An organic radical with 6 nuclei, in a field

An electron spin 1/2 has H = 300 Sᶻ + Σ A S·I (model values, MHz) with 1 × ¹⁴N (I = 1, A = 60), 3 × ¹H (I = 1/2, A = 50) and 2 × ¹H (I = 1/2, A = 24). Bound the lowest energy E at M = Sᶻ + Σ Iᶻ = 0 and 1.

Bounds are rounded outwards (lower ones down, upper ones up), and the pieces' minima and the coefficients in Hψ/ψ are rounded down. Gains and percentages come from the printed bounds.

A star of bonds has no sign problem, so by Perron–Frobenius each group's total spin K is maximal in the lowest state, K = (1, 3/2, 1). Give each a piece A S·K + βSᶻ − μm, with m = Sᶻ + Kᶻ. These sum to H − μM if Σβ = 300 + 2μ, and then E ≥ μM + the sum of their minima. Their lower Breit–Rabi levels are −A/4 − μm − ½√(A²(K+½)² + 2Aβm + β²), or AK/2 ± β/2 − μm in the stretched states m = ±(K+½). With μ = 0, β = (132, 115, 53) gives E ≥ −106.439 − 105.674 − 42.665 = −254.778 at every M.

Barta's bound is E ≥ min Hψ/ψ for any ψ > 0, with the off-diagonal elements made negative. View a group as 2K qubits with n up, and take ψ = Π zⁿ. To the diagonal energy, flip-flops add −Σ|A|z(2K − n)/2 with the electron up, and −Σ|A|n/(2z) with it down.

M = 0. The basis state Sᶻ = −1/2, Kᶻ = (1, 1/2, −1) gives E ≤ −(300 + 60×1 + 50×1/2 − 24×1)/2 = −180.5. With μ = −22 the minima are:
  A = 60, β = 94, at m = −1/2: −15 − 11 − ½√(90² − 5640 + 94²) ≥ −79.142
  A = 50, β = 131, at m = 0: −12.5 − ½√(100² + 131²) ≥ −94.903
  A = 24, β = 31, at m = −3/2 (stretched): 12 − 15.5 − 33 ≥ −36.500
So E ≥ −79.142 − 94.903 − 36.500 = −210.545. With z = (3.05, 3.05, 1), Hψ/ψ is at least:
  electron up, Σn = 3: −365.25 + 121.5n₁ + 101.25n₂ + 24n₃, least at (0, 1, 2): −216
  electron down, Σn = 4: −70.5 − 39.837n₁ − 33.197n₂ − 24n₃, least at (2, 2, 0): −216.568
So E ≥ −216.568 by Barta. Diagonalizing 16 states certifies [−196.8637, −196.8636], with ⟨Kᶻ⟩ ≈ (0.70, 0.66, −0.90).

M = 1. The basis state Sᶻ = −1/2, Kᶻ = (1, 3/2, −1) gives E ≤ −(300 + 60×1 + 50×3/2 − 24×1)/2 = −205.5. With μ = −17.5 the minima are:
  A = 60, β = 84, at m = 1/2: −15 + 8.75 − ½√(90² + 5040 + 84²) ≥ −77.307
  A = 50, β = 123, at m = 0: −12.5 − ½√(100² + 123²) ≥ −91.761
  A = 24, β = 58, at m = −1/2: −6 − 8.75 − ½√(36² − 1392 + 58²) ≥ −43.334
So E ≥ −77.307 − 91.761 − 43.334 − 17.5 = −229.902. With z = (4.15, 5.19, 1), Hψ/ψ is at least:
  electron up, Σn = 4: −591.75 + 154.5n₁ + 154.75n₂ + 24n₃, least at (2, 0, 2): −234.75
  electron down, Σn = 5: −70.5 − 37.229n₁ − 29.817n₂ − 24n₃, least at (2, 3, 0): −234.409
So E ≥ −234.75 by Barta. Diagonalizing 14 states certifies [−215.6483, −215.6482], with ⟨Kᶻ⟩ ≈ (0.95, 1.42, −0.90).

Each bound's distance from the upper end of E's enclosure, relative to that end's gain below the basis state. The last two bounds optimize a log ψ that is quadratic in the n's:
M | gain | pieces | Barta | quadratic, lower | quadratic, upper
0 | 16.3636 | 84% | 120% | −197.56 (4.3%) | −196.8555 (0.050%)
1 | 10.1482 | 140% | 188% | −215.725 (0.76%) | −215.6447 (0.034%)